Temple and Lehmann bounds for a sum of inverse powers in two dimensions, |m| = 1

In the continuum in two dimensions, H = −∇² + V(r) (ħ = 1, mass ½), with V(r) = −4/√r + 0.5/r. Bound the lowest level E with |m| = 1, using N-term polynomials in r times r^(3/2) e^(−0.7r) or in r² times r^(3/2) e^(−0.15r²) as reduced radial functions. Errors are relative to the binding energy.

Bounds are rounded outwards (lower ones down, upper ones up), and Temple's parameter ρ is rounded down. Errors and the gap come from the printed numbers.

Temple's bound, E ≥ ⟨H⟩ − σ²/(ρ − ⟨H⟩) with σ² = ⟨H²⟩ − ⟨H⟩², follows from (H − E)(H − ρ) ≥ 0. It needs a ρ above ⟨H⟩ and no higher than the rest of this sector's spectrum. Interval arithmetic shows V ≥ −1.0363 − 3.36/r. That Coulomb potential, a constant plus −b/r with b = 3.36, adds −b²/(2n + 3)² to that constant for n nodes. It therefore has its second level at −1.0363 − (3.36/5)² ≈ −1.4879, so take ρ = −1.49. For reference, node counting gives −1.91288318 < E < −1.91288317. The tables give the N-term Ritz upper bound, that state's variance and Temple bound, and Lehmann's lower bound. Brackets give errors from the middle of the node count's interval.

For u = r^(3/2) e^(−0.7r), Hu/u = 2.6/r − 4/√r − 0.49. ⟨1/r⟩ = 7/15 ≈ 0.4666667 and ⟨1/√r⟩ = √35 √π/16 ≈ 0.6553736, so ⟨H⟩ ≈ −1.898161. The square is 6.76/r² − 20.8/r^(3/2) + 13.452/r + 3.92/√r + 0.2401, so ⟨H²⟩ ≈ 2.20827 − 7.63379 + 6.27760 + 2.56906 + 0.24010 ≈ 3.66124 and σ² ≈ 0.05822. Temple subtracts 0.05822/0.4082 ≈ 0.1426.
With u normalized and ru added, the matrices of 1, H and H² are S ≈ [[1, 2.85714], [2.85714, 10.2041]], H ≈ [[−1.89816, −5.35374], [−5.35374, −17.637]] and G ≈ [[3.66124, 9.96824], [9.96824, 31.5876]]. From the unrounded entries, Ritz's equation is λ² + 3.14248λ + 2.35954 ≈ 0. Lehmann's bound, the best Temple bound in the span, is the root below ρ of det(G − ρH − λ(H − ρS)), here λ² + 0.829259λ − 2.18187 ≈ 0.
N | Ritz | its σ² | its Temple bound | Lehmann
1 | −1.898 (0.78%) | 0.0582 | −2.05 (7.2%) | −2.05 (7.2%)
2 | −1.901 (0.62%) | 0.0874 | −2.12 (11%) | −1.949 (1.9%)
3 | −1.9091 (0.20%) | 0.0299 | −1.981 (3.6%) | −1.930 (0.89%)
4 | −1.91235 (0.028%) | 0.00587 | −1.927 (0.74%) | −1.9171 (0.22%)
6 | −1.9128765 (0.00035%) | 0.000482 | −1.9141 (0.064%) | −1.91343 (0.029%)
8 | −1.9128811 (0.00011%) | 0.0002656 | −1.91351 (0.033%) | −1.91319 (0.016%)
At N = 8 (50 ms), the Ritz state's innermost 1% of probability carries 98% of σ², and its outermost 1% carries under 1%. The node count's ρ = −1.346 would take Lehmann's bound to −1.91299 (0.0056%).

For u = r^(3/2) e^(−0.15r²), Hu/u = 0.5/r − 4/√r + 1.2 − 0.09r². ⟨1/r⟩ = √30 √π/20 ≈ 0.4854065, ⟨1/√r⟩ ≈ 0.6801824 and ⟨r²⟩ = 20/3 ≈ 6.666667, so ⟨H⟩ ≈ −1.878026. The square is 0.25/r² − 4/r^(3/2) + 17.2/r − 9.6/√r + 1.44 − 0.09r + 0.72r^(3/2) − 0.216r² + 0.0081r⁴, so ⟨H²⟩ ≈ 0.075000 − 1.469677 + 8.348991 − 6.529751 + 1.440000 − 0.218433 + 2.856766 − 1.440000 + 0.540000 ≈ 3.602896 and σ² ≈ 0.07591. Temple subtracts 0.07591/0.3880 ≈ 0.1956.
Adding r²u gives S ≈ [[1, 6.66667], [6.66667, 66.6667]], H ≈ [[−1.87803, −12.6574], [−12.6574, −108.704]] and G ≈ [[3.6029, 24.3832], [24.3832, 194.183]]. From the unrounded entries, Ritz's equation is λ² + 2.93132λ + 1.97727 ≈ 0. Lehmann's is λ² + 2.65652λ + 1.21278 ≈ 0.
N | Ritz | its σ² | its Temple bound | Lehmann
1 | −1.878 (1.8%) | 0.0759 | −2.08 (8.7%) | −2.08 (8.7%)
2 | −1.879 (1.8%) | 0.0747 | −2.08 (8.7%) | −2.08 (8.7%)
3 | −1.9066 (0.33%) | 0.0328 | −1.986 (3.8%) | −1.975 (3.2%)
4 | −1.9069 (0.31%) | 0.0314 | −1.983 (3.7%) | −1.974 (3.2%)
6 | −1.9109 (0.10%) | 0.01774 | −1.954 (2.1%) | −1.948 (1.8%)
8 | −1.91197 (0.048%) | 0.0116 | −1.940 (1.4%) | −1.937 (1.3%)
At N = 8 (60 ms), the Ritz state's innermost 1% of probability carries 62% of σ², and its outermost 1% carries 3%.

With ρ = −1.49, the tables give at best −1.91319 ≤ E ≤ −1.9128811, a gap of 0.016%.